Blume–Emery–Griffiths model on the hexagonal lattice of chains, with J₁, J₂, K₁, h and D

The infinite hexagonal lattice of chains consists of the integer points (x, y, z), with metric R² = 3x² + 3xy + 3y² + 2z². Each site has a spin S = 0 or ±1, and H = Σ J SᵢSⱼ + Σ K Sᵢ²Sⱼ² + Σ D Sᵢ² − Σ h Sᵢ, counting each pair once, with couplings labelled by symmetry class.

class | R² | example | pairs per site
1 | 2 | (0,0,0) to (0,0,1) | 1
2 | 3 | (0,0,0) to (1,0,0) | 3

Bound the ground-state energy per site, E₀, for (J₁, J₂, K₁, h, D) = (5, 2, 2, 11, 2), (−8, 1, 4, 2, 2), (10, 1, 5, 5, 6) and (3, 2, 2, 2, 1).

With spatial averages M = ⟨S⟩, Q = ⟨S²⟩, C = ⟨SᵢSⱼ⟩ and X = ⟨Sᵢ²Sⱼ²⟩, the energy per site is E = J₁C₁ + 3J₂C₂ + K₁X₁ − hM + DQ. An inequality that holds in every state of a small cluster can be averaged over all the cluster's symmetry images. That makes it a linear constraint on these moments in any configuration, periodic or not. Below, a, b, c, … are the values on a cluster's sites, in order, and brackets give the classes of their pairs. Each step adds a constraint that the last optimum violates, and minimizes E again. The steps were picked from a wider search, with the final certificate known.

For (5, 2, 2, 11, 2), E = −11M + 2Q + 5C₁ + 6C₂ + 2X₁. Term by term, E ≥ −22 at the moments (M, Q, C₁, C₂, X₁) = (1, 0, −1, −1, 0).
On the site a (0,0,0), the integer N = a has ⟨N⟩ = M and ⟨N²⟩ = Q, so N(N−1) ≥ 0 gives L₁ = −M + Q ≥ 0. It was −1 at the last optimum; now linear programming gives E ≥ −20 at (1, 1, −1, −1, 0).
On (0,0,0), (1,0,0) [in class 2], (a+b)(a+b−1) ≥ 0 gives L₂ = −M + Q + C₂ ≥ 0. It was −1; now E ≥ −14 at (1, 1, −1, 0, 0).
On (0,0,0), (0,0,1) [in class 1], (a+b)(a+b−1) ≥ 0 gives L₃ = −M + Q + C₁ ≥ 0. It was −1; now E ≥ −9 at (1, 1, 0, 0, 0).
On the sites of L₃, −a² − b² + a²b² ≥ −1 in all 3² states, so L₄ = 1 − 2Q + X₁ ≥ 0. It was −1; now E ≥ −7 at (1, 1, 0, 0, 1).
On the sites of L₃, −a − b + a² + b² + ab − a²b² ≥ 0 in all 3² states, so L₅ = −2M + 2Q + C₁ − X₁ ≥ 0. It was −1, but (0, 1, −1, −1, 1) still reaches −7.
On the equilateral triangle a (0,0,0), b (1,0,0), c (0,1,0) [all pairs in class 2], (a+b+c)(a+b+c−1) ≥ 0 gives L₆ = −M + Q + 2C₂ ≥ 0. It was −1; now E ≥ −9/2 at (1/2, 1/2, 0, 0, 0).
On the sites of L₆, (a+b+c−1)(a+b+c−2) ≥ 0 gives L₇ = 2 − 9M + 3Q + 6C₂ ≥ 0. It was −1; now E ≥ −13/3 at (1/3, 2/3, −1/3, −1/6, 1/3).
The certificate is E + 13/3 = 3L₃ + 4L₄ + 2L₅ + (5/2)L₆ + (1/6)L₇, in which no term is negative. From above, a search of periodic cells suggests S = −1 where 2x − 2y + 3z ≡ 0 mod 6; S = 0 for 1, 5; otherwise S = +1 (6-site cell). Per cell SᵢSⱼ sums to −2 over 6 and −3 over 18 pairs, which matches the optimum, so E₀ = −13/3.
Relative to the ordering energy (a uniformly random configuration’s energy minus this one’s), 20/9 + 13/3 = 59/9, the gap went 269%, 239%, 147%, 71%, 41%, 41%, 2.5%, 0, and dropping one constraint reopens it to 18% (L₃), 41% (L₄), 10% (L₅), 28% (L₆) or 2.5% (L₇). For general couplings the multipliers are (4K₁ + 2D − 3J₂)/2 on L₃, (2J₁ + 3J₂ − 2K₁ − 2D)/2 on L₄, (2J₁ + 3J₂ − 4K₁ − 2D)/2 on L₅, (2J₁ + 6J₂ − 2K₁ − h − D)/2 on L₆ and (2K₁ + h + D − 2J₁ − 3J₂)/6 on L₇. Varying h alone, the proof holds for 10 ≤ h ≤ 16. Below 10 the structure is beaten by S = 0 where 2x − 2y + 3z ≡ 0 mod 6; S = −1 for 1, 2; otherwise S = +1 (6-site cell), with moments (1/6, 5/6, −2/3, −1/3, 2/3). Above 16 it is beaten by S = +1 where y + z ≡ 0 mod 2; otherwise S = 0 (2-site cell), with moments (1/2, 1/2, 0, 1/6, 0).

For (−8, 1, 4, 2, 2), E = −2M + 2Q − 8C₁ + 3C₂ + 4X₁. With L₁ to L₇, E ≥ −8 at (1/3, 1/3, 1, 0, 0).
On the sites of L₃, −ab + a²b² ≥ 0 in all 3² states, so L₈ = −C₁ + X₁ ≥ 0. It was −1; now E ≥ −4 at (1/3, 1/3, 1, 0, 1).
On the sites of L₃, (a−b)(a−b−1) ≥ 0 gives L₉ = Q − C₁ ≥ 0. It was −2/3; now E ≥ −11/3 at (1/3, 1, 1, −1/3, 1).
The certificate is E + 11/3 = (5/4)L₆ + (1/12)L₇ + 4L₈ + (1/2)L₉ + (7/2)(1 − C₁). Take S = −1 where x − y ≡ 0 mod 3; otherwise S = +1 (3-site cell). Per cell SᵢSⱼ sums to 3 over 3 and −3 over 9 pairs, which matches the optimum, so E₀ = −11/3.
Relative to the ordering energy, 28/9 + 11/3 = 61/9, the gap went 64%, 4.9%, 0, and dropping one constraint reopens it to 16% (L₆), 4.9% (L₇), 3.7% (L₈) or 4.9% (L₉). The simpler choice of S = +1 everywhere has moments (1, 1, 1, 1, 1), so the certificate's nonzero terms are L₆ = 2 and L₇ = 2, and it lies (5/4)·2 + (1/12)·2 = 8/3 above the lower bound.

For (10, 1, 5, 5, 6), E = −5M + 6Q + 10C₁ + 3C₂ + 5X₁. With L₁ to L₉, E ≥ −13/2 at (−1, 0, −1, −1/2, 0).
On the sites of L₃, (a+b)(a+b+1) ≥ 0 gives L₁₀ = M + Q + C₁ ≥ 0. It was −2; now E ≥ −11/4 at (0, 1/2, −1/2, −1/4, 0).
On the sites of L₃, ab + a²b² ≥ 0 in all 3² states, so L₁₁ = C₁ + X₁ ≥ 0. It was −1/2; now E ≥ −1/2 at (0, 1, −1, −1/2, 1).
On the sites of L₆, ab + ac + bc ≥ −1 in all 3³ states, so L₁₂ = 1 + 3C₂ ≥ 0. It was −1/2; now E ≥ −1/3 at (0, 2/3, −2/3, −1/3, 2/3).
The certificate is E + 1/3 = (9/2)L₃ + L₆ + (1/2)L₁₀ + 5L₁₁ + (1/3)L₁₂. Take S = −1 where 2x − 2y + 3z ≡ 0, 1 mod 6; S = +1 for 3, 4; otherwise S = 0 (6-site cell). Per cell SᵢSⱼ sums to −4 over 6 and −6 over 18 pairs, which matches the optimum, so E₀ = −1/3.
Relative to the ordering energy, 56/9 + 1/3 = 59/9, the gap went 94%, 37%, 2.5%, 0, and dropping one constraint reopens it to 5.1% (L₆), 10% (L₁₀), 37% (L₁₁) or 2.5% (L₁₂). Dropping just L₃ costs nothing. As M = −(1/2)L₃ + (1/2)L₁₀, any configuration within ε of E₀ has −(1/9)ε ≤ M ≤ ε.

For (3, 2, 2, 2, 1), E = −2M + Q + 3C₁ + 6C₂ + 2X₁. With L₁ to L₁₂, E ≥ −13/6 at (1/6, 5/6, −2/3, −1/3, 2/3).
The certificate is E + 13/6 = (3/2)L₃ + (1/2)L₄ + (1/2)L₆ + (3/2)L₁₁ + (5/3)L₁₂. Take S = 0 where 2x − 2y + 3z ≡ 0 mod 6; S = −1 for 1, 2; otherwise S = +1 (6-site cell). Per cell SᵢSⱼ sums to −4 over 6 and −6 over 18 pairs, which matches the optimum, so E₀ = −13/6.
Relative to the ordering energy, 14/9 + 13/6 = 67/18, dropping one constraint reopens the gap to 4.5% (L₄), 2.2% (L₆), 13% (L₁₁) or 22% (L₁₂). Dropping just L₃ costs nothing. For general couplings the multipliers are (2J₁ − 2K₁ + h − D)/2 on L₃, (h − D)/2 on L₄, (2K₁ + h + D − 2J₁)/2 on L₆, (2K₁ − h + D)/2 on L₁₁ and (2J₁ + 3J₂ − 2K₁ − h − D)/3 on L₁₂. Varying D alone, the proof holds for 0 ≤ D ≤ 2. Below 0 the structure is beaten by S = −1 where y + z ≡ 0 mod 2; otherwise S = +1 (2-site cell), with moments (0, 1, −1, −1/3, 1). Above 2 it is beaten by S = −1 where 2x − 2y + 3z ≡ 0, 1 mod 6; S = +1 for 3, 4; otherwise S = 0 (6-site cell), with moments (0, 2/3, −2/3, −1/3, 2/3).

The searches whose results were kept took 0.2 s.